Hydrogen in a spherical cavity with a screening cloud: hypervirial bounds

In atomic units, H = −½∇² − 1/r + 1.5 − ½r² acts in the 3D continuum region r < 1, with ψ = 0 at r = 1. The terms after the first two are the potential of a uniform cloud of charge −1 that fills the ball. Use moments of the density to locate E, the lowest level with ℓ = 1, and its force on the wall at r = R = 1, meaning −∂E/∂R at fixed potential. Levels are counted within that sector.

Bounds, including intermediate ones, are rounded outwards (lower ones down, upper ones up), and the e at which the search starts is rounded down. Gaps come from the printed numbers.

With r = x and e = 2E, u = r × (radial function) obeys −u″ + Qu = eu, where Q = 2/x² − 2/x + 3 − x². Let ∫u² dx = 1 and w = u′(1)². For g(0) = 0, the commutator with g∂ + ∂g gives ⟨Dg⟩ = g(1)w, where Dg = ½g‴ + 2(e − Q)g′ − Q′g. So
  g = x: w = 2e + 2⟨1/x⟩ − 6 + 4⟨x²⟩
  g = x²: w = 4e⟨x⟩ − 4⟨1/x⟩ + 6 − 12⟨x⟩ + 6⟨x³⟩
  g = x³: w = 6e⟨x²⟩ − 5 + 10⟨x⟩ − 18⟨x²⟩ + 8⟨x⁴⟩
  g = x⁴: w = 8e⟨x³⟩ + 14⟨x²⟩ − 24⟨x³⟩ + 10⟨x⁵⟩
  g = x⁵: w = 10e⟨x⁴⟩ + 14⟨x²⟩ + 18⟨x³⟩ − 30⟨x⁴⟩ + 12⟨x⁶⟩
  g = x⁶: w = 12e⟨x⁵⟩ + 40⟨x³⟩ + 22⟨x⁴⟩ − 36⟨x⁵⟩ + 14⟨x⁷⟩
  g = x⁷: w = 14e⟨x⁶⟩ + 81⟨x⁴⟩ + 26⟨x⁵⟩ − 42⟨x⁶⟩ + 16⟨x⁸⟩
  g = x⁸: w = 16e⟨x⁷⟩ + 140⟨x⁵⟩ + 30⟨x⁶⟩ − 48⟨x⁷⟩ + 18⟨x⁹⟩
If Dg > 0 inside and g(1) ≤ 0, the two sides have opposite signs, so no level has that e. Dg is linear in e, so checking two energies excludes all between. The windows below are placed knowing the levels, from local-energy bounds.

The terms 1.5 − ½r² are at least 1. Removing the wall at r = 1 lowers every level, to the Coulomb level n = 1 + 1 = 2, so E ≥ −1²/(2·2²) + 1 = 0.8750. The search therefore starts at e = 1.

g = x − 3x² + 2x³ has g(1) = 0 and
  x·Dg = e(2x − 12x² + 12x³) + 14 − 34x + 56x² − 32x³ − 18x⁴ + 16x⁵.
At e = 1 that is 14 − 32x + 44x² − 20x³ − 18x⁴ + 16x⁵, whose coefficients of x^j(1 − x)^(5 − j) are 14, 38, 56, 60, 16, 4.
At e = 10 that is 14 − 14x − 64x² + 88x³ − 18x⁴ + 16x⁵, which stays above 0.47 on 0 < x < 1, coming closest near x = 0.60.
This excludes 1 ≤ e ≤ 10.

g = x − 4x³ + 3x⁴ has g(1) = 0 and
  x·Dg = e(2x − 24x³ + 24x⁴) + 2 + 14x − 40x² + 118x³ − 72x⁴ − 32x⁵ + 30x⁶.
At e = 10 that is 2 + 34x − 40x² − 122x³ + 168x⁴ − 32x⁵ + 30x⁶, which stays above 1.9 on 0 < x < 1, coming closest near x = 0.
At e = 12 that is 2 + 38x − 40x² − 170x³ + 216x⁴ − 32x⁵ + 30x⁶, which stays above 0.22 on 0 < x < 1, coming closest near x = 0.65.
This excludes 10 ≤ e ≤ 12.

g = x − 2x² + 16x³ − 49x⁴ + 51x⁵ − 17x⁶ has g(1) = 0 and
  x·Dg = e(2x − 8x² + 96x³ − 392x⁴ + 510x⁵ − 204x⁶) + 10 − 98x + 184x² − 256x³ + 1402x⁴ − 1776x⁵ + 122x⁶ + 612x⁷ − 238x⁸.
At e = 12 that is 10 − 74x + 88x² + 896x³ − 3302x⁴ + 4344x⁵ − 2326x⁶ + 612x⁷ − 238x⁸, which stays above 1.7 on 0 < x < 1, coming closest near x = 0.23.
At e = 15 that is 10 − 68x + 64x² + 1184x³ − 4478x⁴ + 5874x⁵ − 2938x⁶ + 612x⁷ − 238x⁸, which stays above 0.45 on 0 < x < 1, coming closest near x = 0.60.
This excludes 12 ≤ e ≤ 15.

g = −9x⁴ + 41x⁵ − 68x⁶ + 49x⁷ − 13x⁸ has g(1) = 0 and
  x·Dg = e(−72x⁴ + 410x⁵ − 816x⁶ + 686x⁷ − 208x⁸) + 448x³ − 1766x⁴ + 1243x⁵ + 1812x⁶ − 1956x⁷ − 328x⁸ + 784x⁹ − 234x¹⁰.
At e = 29 that is 448x³ − 3854x⁴ + 13133x⁵ − 21852x⁶ + 17938x⁷ − 6360x⁸ + 784x⁹ − 234x¹⁰, which stays above 0.72x³ on 0 < x < 1, coming closest near x = 0.74.
At e = 36 that is 448x³ − 4358x⁴ + 16003x⁵ − 27564x⁶ + 22740x⁷ − 7816x⁸ + 784x⁹ − 234x¹⁰, which stays above 0.35x³ on 0 < x < 1, coming closest near x = 0.80.
This excludes 29 ≤ e ≤ 36.

Local-energy bounds show that the lowest level is the only one between e = 15 and 29, with the next Δ ≈ 38.5 higher. For each degree of g, linear programs extend chains of excluded windows inwards from those two values until the steps become small, each aimed part of the way to the known level and checked exactly. On what is left, any g with g(1) = 1 puts w between the extremes of Dg.
degree | new windows | e ≥ | e ≤ | gap/Δ | w ≥ | w ≤ | seconds
4 | 0 | 15 | 29 | 0.36 | 29 | 59 | 0.07
6 | 3 | 16 | 29 | 0.34 | 32 | 58 | 0.1
8 | 13 | 18.83 | 19.46 | 0.016 | 36.9 | 38.2 | 0.3
10 | 16 | 19.066 | 19.096 | 7.8e-4 | 37.371 | 37.431 | 0.5
12 | 16 | 19.08170 | 19.08235 | 1.7e-5 | 37.4016 | 37.4030 | 0.7
The best of these give 9.54085 ≤ E ≤ 9.54118, and the force w/(2R³) = w/2 lies between 18.70080 and 18.70150.

The eigenfunction has e ≈ 19.08, ⟨1/x⟩ ≈ 1.889, ⟨x⟩ ≈ 0.5831 and ⟨x²⟩ ≈ 0.3652 (uncertified), so the first relation reads w ≈ 38.16 + 3.78 − 6.00 + 1.46 ≈ 37.4.